Exactly solvable pieces for the spin-1 Heisenberg model on a five-coordinated cubic net, J = (−1, 1/3)

Spins 1 sit on an infinite five-coordinated cubic net. Its 3D cell has six sites (A1 to A6), and A6(0,1,1) is A6 shifted by (0,1,1) cells. Each cell's 15 bonds form two symmetry classes:
class 1, J₁ = −1: A1–A3, A2–A4, A5–A6(0,1,1) (making dimers)
class 2, J₂ = 1/3: A1–A2, A1–A4(1,1,0), A1–A5(1,0,0), A1–A6(1,1,1), A2–A3, A2–A5, A2–A6, A3–A4(1,1,0), A3–A5(0,0,−1), A3–A6(0,1,0), A4–A5, A4–A6 (making a connected net)
H = Σ J Sᵢ·Sⱼ counts each bond once, with ħ = 1. Bound the ground-state energy per site, e.

Decimal bounds are rounded outwards (lower ones down, upper ones up). Gaps and percentages come from the printed numbers.

Let cₖ be the mean of ⟨S·S⟩ over class k. The classes have 1/2 and 2 bonds per site, so e = −(1/2)c₁ + (2/3)c₂. An operator inequality on a small piece, averaged over its symmetry copies, constrains c₁ and c₂ in any state. Minimizing e under such constraints gives a lower bound. A piece's sites are numbered as listed, and a sum of spins shares its letter with its quantum number.

Single bonds allow −2 ≤ c₁, c₂ ≤ 1, so e ≥ −11/6, with the optimum c = (1, −2).

Stars.
(a) On the four-arm star {A1, A2, A5(1,0,0), A4(1,1,0), A6(1,1,1)}, K = S₂+S₃+S₄+S₅ and T = S₁+K give S₁·K = (1/2)T(T+1) − (1/2)K(K+1) − 1, with minimum −5 at (K, T) = (4, 3) (next −4 at (3, 2), then −3 at (2, 1)). Its four bonds of class 2 give 4c₂ ≥ −5, which the last optimum's −8 violates.
By c₁ ≤ 1 and (a), e = (1/2)(−c₁) + (1/6)(4c₂) ≥ −1/2 − 5/6 = −4/3, now at c = (1, −5/4).

Simplices gain nothing, as c = (1, −5/4) still satisfies the one inequality kept for these pieces: c₁ + 2c₂ ≥ −3, from equal weights on the triangle {A1, A2, A3}.

Complete multipartite pieces.
(b) On the square {A1, A3, A2, A4(1,1,0)} (opposite corners first), K = S₁+S₂, L = S₃+S₄ and T = K+L give K·L = (1/2)T(T+1) − (1/2)L(L+1) − (1/2)K(K+1), with minimum −6 at (K, L, T) = (2, 2, 0) (next −5 at (2, 2, 1)). Its four bonds of class 2 give 4c₂ ≥ −6, which the last optimum's −5 satisfies.
They gain nothing, as c = (1, −5/4) still satisfies the one inequality kept for these pieces.

Pieces with weighted inner bonds.
(c) On the 5-site piece {A1, A2, A4(1,1,0), A5(1,0,0), A6(1,1,1)}, K = S₄+S₅, L = S₂+S₃+K and T = S₁+L give 2S₁·L + S₄·S₅ = T(T+1) − L(L+1) + (1/2)K(K+1) − 4, with minimum −9 at (K, L, T) = (1, 3, 2) and (2, 4, 3) (next −8 at (0, 2, 1)). Its bonds 4–5 (class 1) and 1–2, 1–3, 1–4, 1–5 (class 2), counted with their weights, give c₁ + 8c₂ ≥ −9, which the last optimum's −9 just meets.
They gain nothing, as c = (1, −5/4) still satisfies all 44 inequalities kept for these pieces. The others aren't listed here.

Trial states give upper bounds.
Put A2 and A4 down and A1, A3, A5 and A6 up, reversing with each step along the first, second or third axis. Then 0 of 3 and 12 of 12 bonds are antiparallel, so c = (1, −1) and e ≤ −7/6 < −1.1666.
On each antiparallel bond, with i up and j down, now apply exp(−2iθ SˣᵢSʸⱼ), and write s = sin θ, u = cos θ. These gates commute, and a partner of spin S shortens a site's mean spin by u^(2S). Summing 2S over a site's partners gives m = 8. With g = uᵐ⁻¹, a gated bond's ⟨S·S⟩ is multiplied by gᵢgⱼ + s(gᵢ + gⱼ), and any other's by u^(2S) for each partner that its ends don't share:
  c₁ = u⁸
  c₂ = −u¹⁴ − 2su⁷
At s = 0.09, c ≈ (0.9680, −1.1196) and e ≤ −1.2304.

Each row keeps the pieces above it, except in the last column. Gaps run from the exact fractions above to the −1.2304 of the gated state, relative to its magnitude.
pieces added | inequalities kept for these pieces (the strongest for each left side) | e ≥ | gap | e ≥ from these and single bonds
single bonds | 4 | −1.8334 | 49% | −1.8334
stars | 5 | −1.3334 | 8.4% | −1.3334
simplices | 1 | −1.3334 | 8.4% | −1.8334
complete multipartite pieces | 1 | −1.3334 | 8.4% | −1.5000
pieces with weighted inner bonds | 44 | −1.3334 | 8.4% | −1.3334
The last column also rests on:
  for complete multipartite pieces, e = (1/2)(−c₁) + (1/6)(4c₂) ≥ −1/2 − 1 = −3/2
  for pieces with weighted inner bonds, e = (7/12)(−c₁) + (1/12)(c₁ + 8c₂) ≥ −7/12 − 3/4 = −4/3
Of the inequalities kept in all rows together, 47 aren't printed above, as no bound in the table needs them.

So −1.3334 ≤ e ≤ −1.2304. The gated state leaves slack 0.0320 in c₁ ≤ 1 and 0.5216 in (a). Multiplied by 1/2 and 1/6, that is 16% and 84% of the gap of 0.1030. With e ≤ −1.2304, single bonds and the lettered inequalities force c₁ ≥ 0.823; −1.250 ≤ c₂ ≤ −1.095. Separable pairs have c₂ ≥ −1, so there are entangled bonds in class 2.